Weighted clusters for the spin-1 bilinear-biquadratic model on the stacked triangular lattice, J = (1, 0.5), b = −2

Spins 1 sit on the infinite stacked triangular lattice (identical layers directly above each other). Its 3D cell has one site (A), and A(1,0,0) is A shifted by (1,0,0) cells. Each cell's four bonds form two symmetry classes:
class 1, J₁ = 1: A–A(1,0,0), A–A(0,1,0), A–A(1,−1,0) (in a layer, making sheets)
class 2, J₂ = 0.5: A–A(0,0,1) (between layers, making chains)
H = Σ J [Sᵢ·Sⱼ + b (Sᵢ·Sⱼ)²] counts each bond once, with b = −2 and ħ = 1. Bound the ground-state energy per site, e.

Bounds are rounded outwards (lower ones down, upper ones up). Gaps and percentages come from the printed numbers.

Let c₁, c₂ be the means of ⟨S·S⟩ over each class and q₁, q₂ those of ⟨(S·S)²⟩ over each class. Then e = 3c₁ + 0.5 c₂ − 6q₁ − q₂. One bond has S·S = −2, −1, 1 at total spin 0, 1, 2, with levels −10, −3, −1 in class 1; −5, −1.5, −0.5 in class 2. Term by term, e ≥ −3 × 10 − 5 = −35.0000.

Any state bounds e from above. These repeat a unit along the given cell vectors, perhaps with commuting or disjoint gates on top, so that interval arithmetic can evaluate them on the infinite lattice.
optimized unit | repeated by | e ≤
six unentangled spins | (2,−1,0) (1,1,0) (0,0,2) | −14.1538
one 10-site cluster | (2,0,−1) (1,−2,1) (0,2,1) | −15.3193
one 10-site cluster joined by two 3-site and one 2-site gate | (2,0,−1) (1,−2,1) (0,2,1) | −15.7706

For Anderson's cluster bound, spread one cell's total couplings, 3 for c₁, 0.5 for c₂, −6 for q₁ and −1 for q₂, over the matching terms in a cluster, to make an operator W. Averaged over its symmetry copies, ⟨W⟩ = e in the ground state, so e ≥ λ for its lowest eigenvalue λ. The weights can be tuned, and other terms added with weights that cancel over equivalent places, since neither changes that average. These are six of 27 clusters tried with tuned weights, each the best trade-off of bound and simplicity in its size range, except V, picked as a weaker contrast:
I, a class-2 bond with two of its 14 neighbours: A, A(0,0,1), A(0,−1,0), A(−1,1,0)
II, a class-2 bond with three of its 14 neighbours: A, A(0,0,1), A(−1,0,0), A(0,−1,0), A(−1,1,0)
III, a class-2 bond with five of its 14 neighbours: A, A(0,0,1), A(−1,0,0), A(0,−1,0), A(−1,1,0), A(0,1,0), A(1,−1,0)
IV, a class-2 bond with six of its 14 neighbours: A, A(0,0,1), A(−1,0,0), A(0,−1,0), A(−1,1,0), A(0,1,0), A(1,−1,0), A(1,0,0)
V, a class-1 bond with two of its twelve neighbours and four further sites: A, A(1,0,0), A(−1,0,0), A(2,0,0), A(−1,0,1), A(−1,0,−1), A(2,0,1), A(2,0,−1)
VI, A with its eight neighbours: A, A(0,0,1), A(0,0,−1), A(1,0,0), A(−1,0,0), A(0,1,0), A(0,−1,0), A(1,−1,0), A(−1,1,0)

The table has certified lower bounds on e, with the number of free weights in brackets. The gap is from a row's best bound to the best trial state's energy, relative to 6.4373, that state's depth below the infinite-temperature energy −28/3.
cluster | sites | bonds by class | equal weights | tuned weights | added pair terms | added four-site terms | gap | seconds
I | 4 | 2+1 | −23.8467 | none free | none free | none free | 125% | <0.1
II | 5 | 5+1 | −20.8648 | −19.6391 (4) | −19.6097 (6) | −19.6095 (7) | 60% | 0.1
III | 7 | 9+1 | −19.8985 | −17.6358 (8) | −17.6005 (16) | −17.5756 (47) | 28% | 3
IV | 8 | 12+1 | −19.9452 | −17.1517 (2) | none free | none free | 21% | 0.6
V | 8 | 3+4 | −24.9142 | −23.9287 (2) | −23.9108 (4) | none free | 126% | 0.4
VI | 9 | 12+2 | −18.8551 | −16.9409 (2) | none free | not run | 18% | 1
On VI, tuned weights close 62% of the gap from −18.8551 and added pair terms none. The 7 sites of III beat the 8 of V by 6.3352.

Number the sites of VI from 1 to 9. Each row's terms share its weight evenly.
for | terms | equal weight | mean in a ground state of that W | tuned weight
c₁ | 1–4, 1–5, 1–6, 1–7, 1–8, 1–9 | 1.5 | −0.105 | 0.62
c₁ | 4–6, 4–8, 5–7, 5–9, 6–9, 7–8 | 1.5 | −1.113 | 2.38
c₂ | 1–2, 1–3 | 0.5 | −0.941 | 0.5
q₁ | 1–4, 1–5, 1–6, 1–7, 1–8, 1–9 | −3 | 1.849 | −7.67
q₁ | 4–6, 4–8, 5–7, 5–9, 6–9, 7–8 | −3 | 2.791 | 1.67
q₂ | 1–2, 1–3 | −1 | 2.639 | −1
Equal weights let q₁ be 1.849 on 1–4 but 2.791 on the equivalent 4–6. Tuning gives these two terms the weights −1.3 and 0.28, and both means become 2.254 in a mixture of the tuned W's lowest states. For total Sᶻ = 2, 3, 4, 5, 6, W's lowest levels are −16.9425, −16.9425, −16.9425, −16.8986, −16.8984, and no other sector goes below the least of them. With these rounded weights, interval Cholesky factorization proves W ≥ −16.9425, so e ≥ −16.9425. The table's −16.9409 comes from a separate certificate, with the weights tuned to seven decimals.

The best lower bound is the table's entry for VI with tuned weights, whose certificate isn't printed. So −16.9409 ≤ e ≤ −15.7706, which is 1.6168 to 2.7871 below the unentangled state's −14.1538. Diagonalizing 12 sites with periods (2,0,1) (2,−2,−1) (0,2,−1) gives an uncertified −16.7423.
uncertified mean | optimum of cluster VI | best trial state | difference × coefficient in e
c₁ | −0.4223 | −0.3119 | 0.3312
c₂ | −0.3935 | 0.0000 | 0.1968
q₁ | 2.2536 | 2.1776 | 0.4560
q₂ | 1.9560 | 1.7696 | 0.1864
The last column adds up to 1.1704, which differs from cluster VI's gap of 1.1703 owing to rounding.

Retuning cluster IV, without added terms, at other values of b gives these bounds, beside its uncertified means:
b | e ≥ | c₁ | c₂ | q₁ | q₂
−3.5 | −29.0018 | −0.30 | −0.31 | 2.28 | 2.29
−3 | −25.0221 | −0.34 | −0.42 | 2.26 | 2.30
−2.5 | −21.0717 | −0.38 | −0.53 | 2.24 | 2.31
−1.5 | −13.2755 | −0.45 | −0.78 | 2.17 | 2.38
−1 | −9.4782 | −0.50 | −1.02 | 2.08 | 2.48
0 | −2.5667 | −0.63 | −1.33 | 1.61 | 2.41
Used as a trial state at another b, the original ground state has energy e + (3q₁ + 0.5 q₂)(b + 2), which can't be below that row's bound. Since e ≤ −15.7706, b = 0 gives 3q₁ + 0.5 q₂ ≥ (−2.5667 + 15.7706)/2 ≥ 6.601 and b = −3.5 gives 3q₁ + 0.5 q₂ ≤ (−29.0018 + 15.7706)/(−1.5) ≤ 8.821.